The ground-state spin of spins 5/2 on a triangular prism

All 6 sites have spin s = 5/2. H = Σ J Sᵢ·Sⱼ over 9 bonds:
J = 2 on 4–5, 4–6, 5–6
J = 1 on 1–2, 1–3, 1–4, 2–3, 2–5, 3–6
Without diagonalizing, which total spin from 0 to 15 has the least energy E(S)? M is the total Sᶻ.

Bounds are rounded outwards (lower ones down, upper ones up). Differences and the percentage come from the printed bounds.

Lieb–Mattis fails on the loop 1–2–3–1, with its 3 antiferromagnetic bonds. A best collinear state turns 2, 3, 4 down and frustrates 2–3, 5–6, for an energy −75 + 2×18.75 = −37.5 and |M| = 0.

S(A) sums the spins on the sites A, and a ⊗ b → c gives the sizes of two spins and of their sum. In a coupled state Sᵢ acts as gᵢS(A) (projection theorem), with g = 1 at first. Joining A to B adds the energy K times the product S(A)·S(B), where K = Σ J gᵢgⱼ over the bonds between them:
  Align S(1,5) to 5: g = 1/2.
  S(1,5) with S₂, 5 ⊗ 5/2 → 5/2: product (8.75 − 30 − 8.75)/2 = −15, K = 2×1×(1/2) = 1, energy −15; g scales by (30 − 15)/8.75 = 12/7 and −5/7.
  S(1,2,5) with S₄, 5/2 ⊗ 5/2 → 1: product (2 − 8.75 − 8.75)/2 = −7.75, K = 1×(6/7) + 2×(6/7) = 18/7, energy −279/14; g scales by 1/2 and 1/2.
  S(1,2,4,5) with S₃, 1 ⊗ 5/2 → 7/2: product (15.75 − 2 − 8.75)/2 = 2.5, K = 1×(3/7) + 1×(−5/14) = 1/14, energy 5/28; g scales by (2 + 2.5)/15.75 = 2/7 and 5/7.
  S(1…5) with S₆, 7/2 ⊗ 5/2 → 1: product (2 − 15.75 − 8.75)/2 = −11.25, K = 1×(5/7) + 2×(1/7) + 2×(6/49) = 61/49, energy −2745/196.
So min E ≤ −15 − 279/14 + 5/28 − 2745/196 = −2389/49, with S = 1. A matrix-product state certifies E(0) ≤ −56.543. Any sector with a lower bound above that is out.

Split H − 5M into solvable pieces, whose minima add up to a lower bound. M′ is a piece's own M:
  S₁·S₄ − 2M′ is least at 5/2 ⊗ 5/2 → 1: −7.75 − 2×1 = −9.75; likewise S₂·S₅ and S₃·S₆
  0.5 S(1,2,3)² − 3M′ is least at spin 5/2: 0.5×8.75 − 3×(5/2) = −3.125
  S(4,5,6)² − 3M′ is least at spin 1/2: 0.75 − 3×(1/2) = −0.75
The pieces' fields total 3 + 2 = 5 on every site. Subtract the squares' s(s+1) terms, 39.375. The sum is −3×9.75 − 3.125 − 0.75 − 39.375 = −72.5, so at M = S, E(S) ≥ −72.5 + 5S. That reaches −56.543 at S ≈ 3.19, and excludes S ≥ 4.

A moment bound minimizes ⟨H⟩ requiring only ⟨O†O⟩ ≥ 0 for spin polynomials O of a given degree (at degree 3, scalars and vectors on connected sites), and that S² acts as S(S+1) in the moments used. Optimality adds two facts about a sector's lowest state: ⟨[H, Sᵢ·Sⱼ×Sₖ]⟩ = 0, and ⟨[O, [H, O]]⟩ ≥ 0 for O = Σ c Sᵢ·Sⱼ. Certified bounds on E(S) (costs are for S = 0), with a dash where one wasn't run:
S | multiplets | degree 1 (4 moments, <0.1 s) ≥ | degree 2 (30, <0.1 s) ≥ | + optimality (30, <0.1 s) ≥ | + degree 3 (132, 0.4 s) ≥ | trial ≤
0 | 111 | −65.626 | −57.764 | −57.366 | −56.546 | −56.543
1 | 315 | −64.625 | −56.770 | −56.348 | −55.543 | −55.396
2 | 475 | −62.623 | −54.747 | – | – | –
3 | 575 | −59.617 | −51.706 | – | – | –
The spins not listed are already excluded.

Degree 1 removes none; degree 2 removes S = 2 and 3; optimality removes S = 1. E(0) is enclosed to 0.003 (0.0053% of 56.543). So the ground state has S = 0, as the collinear state suggests. The lowest level of another spin lies between −55.543 + 56.543 = 1 and −55.396 + 56.546 = 1.15 higher.

Uncertified, symmetrized ⟨Sᵢ·Sⱼ⟩ at S = 0 in the last relaxation (trial state in brackets), for one bond of each symmetry class: −3.86 (−3.86) on 1–2, −7.26 (−7.26) on 1–4, −3.86 (−3.86) on 4–5.